Closed-form bounds for 1,4-naphthoquinodimethane in the Hubbard model

The molecule is C₁₂H₁₀, with the SMILES C=C1C=CC(=C)C2=CC=CC=C12. Its 12 carbons, numbered in that order, have one π orbital each, and the 13 bonds are 1–2–3–4–5–6, 7–8–9–10–11–12, 2–12, 5–7 and 7–12. The Hamiltonian is H = −t Σ hᵢⱼ + U Σ nᵢ↑nᵢ↓, where hᵢⱼ = Σσ (c†ᵢσ cⱼσ + h.c.) hops along a bond. Here t = 1 and U = 2.4, so energies are in units of t.

We bracket E₀, the lowest energy of this finite lattice model with 12 π electrons, from the bond graph and its spectrum. Working figures are rounded, while bounds come from interval arithmetic.

Bounds are rounded outwards (lower ones down, upper ones up), and working figures to the nearest. Gaps and percentages come from the printed bounds.

The graph is bipartite, with the six atoms 1, 3, 5, 8, 10 and 12 on one sublattice and six on the other, so by Lieb's theorem the ground state has spin 0. Its adjacency matrix A has no zero eigenvalues, and the eigenvalues are ±x, where y = x² solves y⁶ − 13y⁵ + 60y⁴ − 124y³ + 116y² − 44y + 4 = 0. So x = 2.3928, 1.6977, 1.5869, 1, 0.8631 and 0.3595. Dropping the repulsion gives E₀ ≥ −2Σx ≥ −15.800.

Langer and Mattis's bound splits H − 7.2 by spin, into two copies of Tσ + 0.6Σsᵢ(nᵢσ − ½), where Tσ is one spin's hopping and sᵢ = 2nᵢ,−σ − 1 = ±1 is conserved. With s the diagonal matrix of those signs, each is at least −½tr√(A² + 0.36 − 0.6(As + sA)). Changing sign on one sublattice reverses only the last term, so by concavity it can be dropped:
E₀ ≥ 7.2 − tr√(A² + 0.36) ≈ 7.2 − 2(2.4669 + 1.8006 + 1.6965 + 1.1662 + 1.0512 + 0.6995) = −10.5618, and the certified bound is E₀ ≥ −10.562.

Counting closed walks avoids the eigenvalues. From tr A² = 26, Jensen's inequality gives E₀ ≥ 7.2 − 12√(13/6 + 0.36) ≥ −11.875. The graph has 13 bonds, 18 two-bond paths, 24 three-bond paths, four three-armed stars and two 6-cycles, so tr A⁴ = 2×13 + 4×18 = 98 and tr A⁶ = 2×13 + 12×18 + 6×24 + 12×4 + 12×2 = 458. The Gauss rule with these moments of y = x² has nodes at the roots of 125y² − 737y + 576, 0.9274 and 4.9686, with weights 8.3201 and 3.6799. It can only overestimate √(y + 0.36), whose fourth derivative is negative, so E₀ ≥ −10.735, which recovers 87% of the 1.313 that Jensen lost.

For upper bounds, let the two spins fill the negative levels of −A with opposite staggered potentials ±Δ. At Δ = 0.5, with ω = √(x² + Δ²), each eigenvalue ±x contributes −x²/ω to the hopping energy and Δ/ω to the total staggered moment.

x | eigenvalues | ω | x²/ω | Δ/ω
2.3928 | 2 | 2.444 | 2.343 | 0.205
1.6977 | 2 | 1.770 | 1.628 | 0.282
1.5869 | 2 | 1.664 | 1.513 | 0.300
1.0000 | 2 | 1.118 | 0.894 | 0.447
0.8631 | 2 | 0.997 | 0.747 | 0.502
0.3595 | 2 | 0.616 | 0.210 | 0.812

The hopping energy is −14.670, and the moment per atom is m = 0.4247. Each atom's double occupancy is (1 − mᵢ²)/4, and uneven moments only lower the total, so this spin-density wave's repulsion is at most 7.2(1 − m²) ≈ 5.901, and E₀ ≤ −8.769. A self-consistent unrestricted determinant reaches −8.872, with |n↑ − n↓| = 0.72 (1, 6), 0.45 (3, 4), 0.35 (2, 5), 0.34 (8, 11), 0.31 (9, 10) and 0.27 (7, 12) on the atoms in brackets.

The free determinant Φ can also be mixed with Σ(nᵢ↑ − ½)(nᵢ↓ − ½)Φ. Φ's bond orders pᵢⱼ = (sign A)ᵢⱼ are 0.789 (1–2), 0.455 (2–3), 0.393 (2–12), 0.811 (3–4), 0.617 (7–8), 0.576 (7–12), 0.679 (8–9) and 0.648 (9–10) up to symmetry. Before rounding, they have Σp⁴ = 2.427 over all pairs and Σp³ = 3.384 over bonds. By Wick's theorem the new state has norm² v = (12 + 2×2.427)/16 = 1.053, and lies (15.800 + 2×3.384)/(4v) = 5.358 above Φ. This two-state mixture has about −8.600 + 2.679 − √(2.679² + 5.76v), and gives E₀ ≤ −9.560.

With the two-state mixture, −10.562 ≤ E₀ ≤ −9.560, a gap of 10% of that state's binding energy from separate atoms. Redoing the closed-form constructions at other U, with Δ retuned (to 0, the free determinant, for U ≤ 1), gives:

U | E₀ ≥ | ≤ spin-density wave | ≤ two-state mixture | gap to the best of these
0.5 | −14.402 | −14.299 | −14.348 | 0.38%
1 | −13.191 | −12.799 | −12.989 | 1.6%
2 | −11.219 | −9.814 | −10.496 | 6.9%
4 | −8.475 | −5.948 | −6.023 | 41%
8 | −5.483 | −3.172 | 2.242 | 73%
16 | −3.082 | −1.614 | 18.240 | 91%